Zero-point isotope shift between ⁶⁴Zn⁷⁹Br and ⁶⁴Zn⁸¹Br

The ²Σ⁺ state of ⁶⁴Zn⁷⁹Br, not rotating and with electron spin ignored, is modelled in cm⁻¹ on the whole line by

H = −0.935509 d²/dx² + V, V = 20640y² + 200y³ + 900y⁴ − 1000y⁵, y = 1 − e⁻ˣ < 1.

Here x = 1.4(r − 2.308) for a bond length r in Å, and the reduced mass 35.3187 u gives the kinetic coefficient K = 0.935509. V was fitted to CCSD(T)/def2-TZVPP energies from 2.12 to 2.67 Å (rms error 0.4 cm⁻¹ about its unrounded minimum) and made to keep a single well outside that range; the rounded numbers define H.

For ⁶⁴Zn⁸¹Br (reduced mass 35.7133 u) V is the same and K = 0.925172. With E(K) the lowest eigenvalue, bound Δ = E(0.935509) − E(0.925172), and the rms spread of r in ⁶⁴Zn⁷⁹Br. All claims are about this model, not about experiment.

Bounds, including derived ones and any figure marked "at least", are rounded outwards (lower ones down, upper ones up). Percentages of Δ come from the printed bounds, and ⟨V⟩ is the printed upper bound less the kinetic energy.

Sturm's theorem gives V ≥ 20638(y + 2×10⁻⁵)² − 0.017, a Morse curve, so at each K used below

E(K) ≥ 1.00002√(20638K) − K/4 − 0.017.

This is 138.7016 for ⁶⁴Zn⁷⁹Br and 137.9344 for ⁶⁴Zn⁸¹Br. The state exp(−px − be⁻ˣ) has kinetic energy Kp/2. For ⁶⁴Zn⁷⁹Br, p = 148.1 and b = 148.6 give 69.2744415 and ⟨V⟩ ≈ 69.4811364, so E ≤ 138.7555779, with energy variance 0.01791. For ⁶⁴Zn⁸¹Br, p = 148.9 and b = 149.4 give 68.8790554 and ⟨V⟩ ≈ 69.1089060, so E ≤ 137.9879614, with energy variance 0.01858. From V ≥ 20600y², the next levels are at least 414.3 and 412. Temple's inequality subtracts 0.01791/275.54 and 0.01858/274.01, leaving the lower bounds 138.7555128 and 137.9878935.

Subtracting gives 0.71 ≤ Δ ≤ 0.83 with the Morse bound. But H is linear in K, so E(K) is concave, and the slope Δ/0.010337 lies between those of chords reaching a distance h further out on either side, to fictitious masses. Errors in E are then multiplied by 0.010337/h, while curvature costs more as h grows. With h = 0.04, the Morse formula gives E(0.975509) ≥ 141.6311 and E(0.885172) ≥ 134.9242, so

(141.6311 − 138.7555779)/0.04 ≤ Δ/0.010337 ≤ (137.9879614 − 134.9242)/0.04, or 0.743 ≤ Δ ≤ 0.792.

The table repeats this with three grades of bound on E, each also calculated at the fictitious masses. The last multiplies the trial state by a sextic in y (5 ms per mass), which gives [138.7555314, 138.7555315] and [137.9879119, 137.9879120] for the two real ones.

Δ from | Morse | Temple | Temple, 7 functions
subtraction | [0.71, 0.83] | [0.76755, 0.76769] | [0.7676194, 0.7676196]
h = 0.5 | [0.68, 0.92] | [0.68, 0.92] | [0.68, 0.92]
h = 0.1 | [0.740, 0.797] | [0.745, 0.792] | [0.745, 0.792]
h = 0.04 | [0.743, 0.792] | [0.757, 0.779] | [0.757, 0.779]
h = 0.009 | [0.70, 0.84] | [0.7635, 0.7718] | [0.7636, 0.7717]
h = 0.002 | [0.48, 1.05] | [0.7647, 0.7706] | [0.7650, 0.7702]

With the Morse bound, chords at h = 0.04 narrow the width from 16% of Δ to 6.4%. With Temple's, subtraction (0.018% of Δ) beats the best chords (0.77%, at h = 0.002). With 7 functions, subtraction (2.6×10⁻⁵% of Δ) beats the best chords (0.68%, at h = 0.002). The table's best ends give 0.7676194 ≤ Δ ≤ 0.7676196 cm⁻¹. The harmonic rule √20640·(√0.935509 − √0.925172) = 0.769839 is too high by at least 0.0022; less the Morse term 0.010337/4 it is 0.767255, too low by at least 0.00036.

The slope dE/dK is ⟨−d²/dx²⟩. Chords to K = 0.935509 ± 0.0009, with 11 functions, put it between 74.035 and 74.071, so Heisenberg's inequality gives Var x ≥ 1/(4·74.071). In the other direction, the sum rule Σₙ(Eₙ − E₀)|x₀ₙ|² = 0.935509 gives Var x ≤ 0.935509/(E₁ − E₀). From V ≥ 20700y² − 3, E₂ ≥ 686, and Lehmann's method with 10 functions proves E₁ − E₀ ≥ 276.188. Dividing by the scale 1.4 Å⁻¹, the rms spread of r in ⁶⁴Zn⁷⁹Br lies in [4.1497, 4.1572] pm. A grid solution has 4.1537 pm, with 0.33% of the sum rule beyond n = 1 (both uncertified). The harmonic value 4.14421 pm is too low by at least 0.0054 pm.

Gaps and ratios use the printed bounds unless stated. Intermediate decimals and uncertified values are each rounded from full precision.